Boundary terms in a cluster bound for the extended Hubbard model on the plaquette ladder at n = 1

Spin-½ electrons move on an infinite one-dimensional lattice with sites A, B, C and D in each cell. Each cell's bonds, with the far end's cell offset in brackets, are of three types:
  α (in plaquettes): A–B, C–D, with t = 1, V = −0.5
  β (in plaquettes): A–C, B–D, with t = 1, V = −0.5
  γ (between plaquettes): B–A(1), D–C(1), with t = 0.7, V = −0.35
Each site has three bonds.

  H = Σ_bonds [−t T_ij + V q_i q_j] + Σ_sites (U/2) q_i²,

with T_ij = Σ_σ (c†_iσ c_jσ + h.c.) and q_i = n_i − 1. Here U = 5. There is n = 1 electron per site, and e is the ground-state energy per site.

Take the cluster A0 B0 C0 D0 A1 C1, with sites numbered 1 to 6 in that order. Sites are named by position, so B1 is site B of cell 1. Which equalities between the means of equivalent operators raise its lower bound on e most, once the weights of H's own terms are optimized?

Bounds are rounded outwards (lower ones down, upper ones up). Gaps and percentages come from the printed numbers.

Averaging a ground state over the lattice's symmetries keeps its energy and gives equivalent terms equal means. All sites are equivalent. So if a cluster operator h has the same total coefficient, for each type of term, as one cell of H, then 4e = ⟨h⟩, which is at least the lowest level λ of h over all sectors of particle number and Sᶻ. Particle–hole symmetry makes a chemical potential unnecessary. A cluster's means refer to the lowest state of h, or to a mixture if there are several. The cluster has the bonds α 12 34, β 13 24 56, γ 25 46. Equal weights give
  h = −(T_12 + T_34) − (2/3)(T_13 + T_24 + T_56) − 0.7(T_25 + T_46) + (5/3)(q_1² + q_2² + q_3² + q_4² + q_5² + q_6²) − 0.5(q_1 q_2 + q_3 q_4) − (1/3)(q_1 q_3 + q_2 q_4 + q_5 q_6) − 0.35(q_2 q_5 + q_4 q_6),
and e ≥ −0.66488. The largest sector has 400 states. Some of the means that should agree are (uncertified)
  q_1² 0.170, q_2² 0.191, q_5² 0.146;
  T_13 0.439, T_24 0.222, T_56 0.978;
  q_1 q_3 −0.022, q_2 q_4 −0.005, q_5 q_6 −0.072.
The optimized weights round to
  h = −2(T_12 + T_34)/2 − 0.46 T_13 − 1.38 T_24 − 0.16 T_56 − 1.4(T_25 + T_46)/2 + 2.16(q_1² + q_3²)/2 + 7.54(q_2² + q_4²)/2 + 0.3(q_5² + q_6²)/2 − (q_1 q_2 + q_3 q_4)/2 − 0.15 q_1 q_3 − 0.43 q_2 q_4 − 0.42 q_5 q_6 − 0.7(q_2 q_5 + q_4 q_6)/2.
With 0, 1, 2, … electrons the lowest levels are about 7.30, 3.03, −0.09, −1.07, −2.14, −2.12, −2.341, −2.12, −2.14, −1.07, −0.09, 3.03, 7.30. The proved minimum gives e ≥ −2.34067/4 ≥ −0.58517. A separate certificate, not shown, has less rounded coefficients, and its own minimum over all particle numbers gives −0.58516.

Upper bounds come from trial states. Uncorrelated sites, filled at random so as to minimize just the on-site terms, have energy 0. A Hartree–Fock state (local spins up to 0.43, hardly any net spin) gives e ≤ −0.41978. Matrix-product states of bond dimension 16, 40 and 100 give e ≤ −0.47802, −0.49287 and −0.49368. A gap is the distance from a lower bound to −0.49368, relative to the energy 0.49368 gained over the uncorrelated sites.

If operators F and G are equivalent in the lattice, a multiple of F − G may be added to h, and the best one forces ⟨F⟩ = ⟨G⟩. Below, operators are averaged over the permutations generated by (1 3)(2 4)(5 6). We write S_i for the spin at i, X_ij = Σ_σ (c†_iσ c_jσ + h.c.)(n_i,−σ − ½), Y_ij = Σ_σ (c†_iσ c_jσ + h.c.)(n_i,−σ − n_j,−σ)², S_ij = ½ c†_i σ c_j + h.c. (σ being the Pauli matrices) and R_kij = c†_k↑ c†_k↓ (c_i↓ c_j↑ + c_j↓ c_i↑) + h.c. For the five types of operator whose means disagree most, among simple ones on up to three orbitals, imposing just the most violated relation gives
  S_5·S_26 − S_2·S_45, with mean 0.069: e ≥ −0.58128;
  S_2·S_4 − S_5·S_6, with mean 0.064: e ≥ −0.58381;
  S_1·S_23 − S_2·S_14, with mean 0.050: e ≥ −0.58267;
  Y_56 − Y_24, with mean 0.038: e ≥ −0.58416;
  q_5² S_2·S_4 − q_2² S_5·S_6, with mean 0.023: e ≥ −0.58189.
Each step below makes such trials and keeps the best, reoptimizing all coefficients. An arrow is a translation, and ~ another symmetry.
step | F | G | their sites | ⟨F⟩, ⟨G⟩ before | both after | lower bound | its rise as a share of the starting gap
1 | S_5·S_26 | S_2·S_45 | A1 B0 C1 ~ B0 D0 A1 | −0.057, −0.126 | −0.101 | −0.58128 | 4.2%
2 | q_5² S_2·S_4 | q_2² S_5·S_6 | A1 B0 D0 ~ B0 A1 C1 | −0.005, −0.023 | −0.017 | −0.57980 | 1.6%
3 | X_54 | X_26 | A1 D0 ~ B0 C1 | 0.061, 0.043 | 0.049 | −0.57883 | 1.1%
4 | q_2² S_1·S_4 | q_1² S_2·S_3 | B0 A0 D0 ~ A0 B0 C0 | 0.005, −0.004 | 0.003 | −0.57625 | 2.8%
5 | Y_13 | Y_56 | A0 C0 → A1 C1 | 0.497, 0.469 | 0.488 | −0.57575 | 0.5%
6 | q_2 T_14 | q_1 T_23 | B0 A0 D0 ~ A0 B0 C0 | −0.111, −0.117 | −0.113 | −0.57556 | 0.2%
7 | S_1·S_23 | S_2·S_14 | A0 B0 C0 ~ B0 A0 D0 | −0.103, −0.112 | −0.107 | −0.57544 | 0.1%
8 | R_526 | R_245 | A1 B0 C1 ~ B0 D0 A1 | 0.108, 0.104 | 0.105 | −0.57523 | 0.2%
9 | q_2² T_46 | q_5² T_46 | B0 D0 C1 ~ A1 D0 C1 | 0.159, 0.155 | 0.157 | −0.57519 | 0.04%

At step 4 the largest mismatch, 0.029 between S_1·S_23 and S_2·S_14, would have gained 0.00095, against 0.00258 for the one kept.

Optimizing the weights of H's terms imposes 6 relations and gives −0.58516. Whole families, with P_ij = c†_i↑ c†_i↓ c_j↓ c_j↑ + h.c., add to that:
family | more relations | lower bound | share of that gap closed
+ q_k² S_i·S_j | 6 | −0.57809 | 7.7%
+ S_k·S_ij | 2 | −0.58043 | 5.2%
+ S_i·S_j | 2 | −0.58376 | 1.5%
+ Y_ij | 2 | −0.58397 | 1.3%
+ q_k T_ij | 2 | −0.58412 | 1.1%
+ R_kij | 2 | −0.58435 | 0.9%
+ q_i² q_j² | 2 | −0.58469 | 0.5%
+ P_ij | 2 | −0.58484 | 0.3%
+ X_ij | 2 | −0.58500 | 0.2%
+ q_k² T_ij | 4 | −0.58505 | 0.1%
+ the families on up to two orbitals together | 10 | −0.58102 | 4.5%
+ the families on up to three orbitals together | 26 | −0.57422 | 12%
The first eight families' largest mismatches at the optimized weights are q_5² S_2·S_4 −0.006 against q_2² S_5·S_6 −0.029; S_5·S_26 −0.057 against S_2·S_45 −0.126; S_2·S_4 −0.183 against S_5·S_6 −0.247; Y_56 0.488 against Y_24 0.450; q_2 T_45 −0.103 against q_5 T_26 −0.115; R_123 0.112 against R_214 0.105; q_5² q_6² 0.059 against q_2² q_4² 0.052; P_56 0.039 against P_24 0.034.
The last row took 0.8 s from a warm start, and the nine chosen relations reach 91% of its gain over their starting point.

The gap 0.08054 of the best bound splits among the terms of H by the difference of their uncertified means:
term | coefficient per site | mean in the bound | in the best trial state | part of the gap
q_i² | 2.5 | 0.181 | 0.131 | −0.125
T_ij on α bonds | −0.5 | 0.889 | 0.744 | 0.073
q_i q_j on α bonds | −0.25 | −0.059 | −0.051 | −0.002
T_ij on β bonds | −0.5 | 0.619 | 0.654 | −0.018
q_i q_j on β bonds | −0.25 | −0.038 | −0.042 | 0.001
T_ij on γ bonds | −0.35 | 0.877 | 0.426 | 0.158
q_i q_j on γ bonds | −0.175 | −0.057 | −0.020 | −0.006

Result: −0.57422 ≤ e ≤ −0.49368, a gap of 16%. The lower bound comes from adding the families on up to three orbitals together, by a separate certificate that is not shown. The best mean-field energy found, −0.41978, is too high by 0.07390 to 0.15444.